Saturation field of competing exchange on the bilayer maple-leaf lattice, J = (0.8, 1, 0.8, −1)

Spins 1/2 sit on the infinite bilayer maple-leaf lattice. Its 2D cell has twelve sites (A1 to A12), and A10(0,−1) is A10 shifted by (0,−1) cells. Each cell's 36 bonds form four symmetry classes:
class 1, J₁ = 0.8: A1–A2, A1–A4, A2–A4, A3–A5, A3–A10, A5–A10, A6–A9, A6–A12, A7–A8, A7–A11, A8–A11, A9–A12 (in a layer, making triangles)
class 2, J₂ = 1: A1–A10(0,−1), A2–A5(1,0), A3–A4, A6–A11, A7–A9(−1,0), A8–A12(0,1) (in a layer, making dimers)
class 3, J₃ = 0.8: A1–A3(0,−1), A1–A5(1,0), A2–A3, A2–A10(1,0), A4–A5, A4–A10(0,−1), A6–A7, A6–A8(0,−1), A7–A12(−1,0), A8–A9(−1,0), A9–A11, A11–A12(0,1) (in a layer, making hexagons)
class 4, J₄ = −1: A1–A12, A2–A9, A3–A11, A4–A6, A5–A7, A8–A10 (rungs, making dimers)
H = Σ J Sᵢ·Sⱼ − h Σ Sᶻᵢ counts each bond once, with ħ = 1. Bound h*, the least h at which the fully polarized state is a ground state.

Bounds are rounded outwards (lower ones down, upper ones up), and a tiny safety margin can shift even round values. Gaps come from the printed bounds.

Let p₁, p₂, p₃, p₄ average the singlet projector Π = 1/4 − S·S by class, and n average ν = 1/2 − Sᶻ. A cell's energy exceeds the polarized state's by −9.6 p₁ − 6p₂ − 9.6 p₃ + 6p₄ + 12hn. Since 0 ≤ Πᵢⱼ ≤ νᵢ + νⱼ, and the antiferromagnetic couplings sum to 4.2 at A1, h* ≤ 4.2.

Give a magnon, or one flipped spin, the amplitudes u = 3, −2, 1, 1, −2, 1, −2, 3, −2, 3, 1, 3 on A1, A2, A3, A4, A5, A6, A7, A8, A9, A10, A11, A12, changing sign with each step along the second axis. A bond's Π is then (Δu)²/2, and by class Σ(Δu)² is 4 × 2² + 4 × 3² + 4 × 5² = 152, 2 × 6² = 72, 4 × 3² + 4 × 4² + 4 × 5² = 200 and 0. So h* ≥ (0.8 × 152 + 72 + 0.8 × 200)/(2 × 56) = 221/70 > 3.157.

This optimized state lies below the polarized one for h under its entry, by interval arithmetic.
state | h* ≥
one magnon, with Bloch phases (120°, 120°) per cell | 3.199
A search for compact bound states of two, three or four magnons found none that beats one magnon.

Spread the coefficients of −9.6 p₁ − 6p₂ − 9.6 p₃ + 6p₄ + 12hn over a cluster to make an operator W, perhaps with added terms whose weights cancel over equivalent places. If W ≥ 0, then summing its symmetry copies shows that no state lies below the polarized one, so h* ≤ h. Here is one of 12 clusters tried with tuned weights, the best trade-off of bound and simplicity in its size range:
I, a class-1 bond with four of its eight neighbours: A1, A2, A5(1,0), A4, A9, A12
The table has the best h at which a search by Newton's method certified each, to 0.001, with the number of free weights in brackets.
cluster | sites | equal weights | tuned weights | added pair terms | added three-site terms | gap relative to 3.199 | seconds
I | 6 | 6.081 | 3.201 (9) | 3.201 (23) | 3.201 (49) | 0.063% | 0.4

At h = 3.21, number the sites of I from 1 to 6 and share out these weights evenly:
Π, class 1, total −9.6: −7.8 over 1–2; −0.9 over 1–4; −0.9 over 2–4; 0 over 5–6
Π, class 2, total −6: −6 over 2–3
Π, class 3, total −9.6: −9.6 over 1–3
Π, class 4, total 6: 3 over 1–6; 3 over 2–5
ν, total 38.52: 15.1 over 1; 10 over 2; 12.02 over 3; 1.4 over 4; 0 over 5; 0 over 6
With 1 to 6 flipped spins, W's lowest levels are 0.0068, 0.35, 1.4, 2.8, 12, 39. Interval Cholesky factorization proves W ≥ 0.0068 outside the polarized state, where it vanishes, so h* ≤ 3.21. The table's 3.201 comes from a separate certificate at that h, with the weights tuned to seven decimals.

The best upper bound is the table's entry for I with tuned weights, whose certificate isn't printed. So 3.199 ≤ h* ≤ 3.201. The two sides are only 0.002 apart.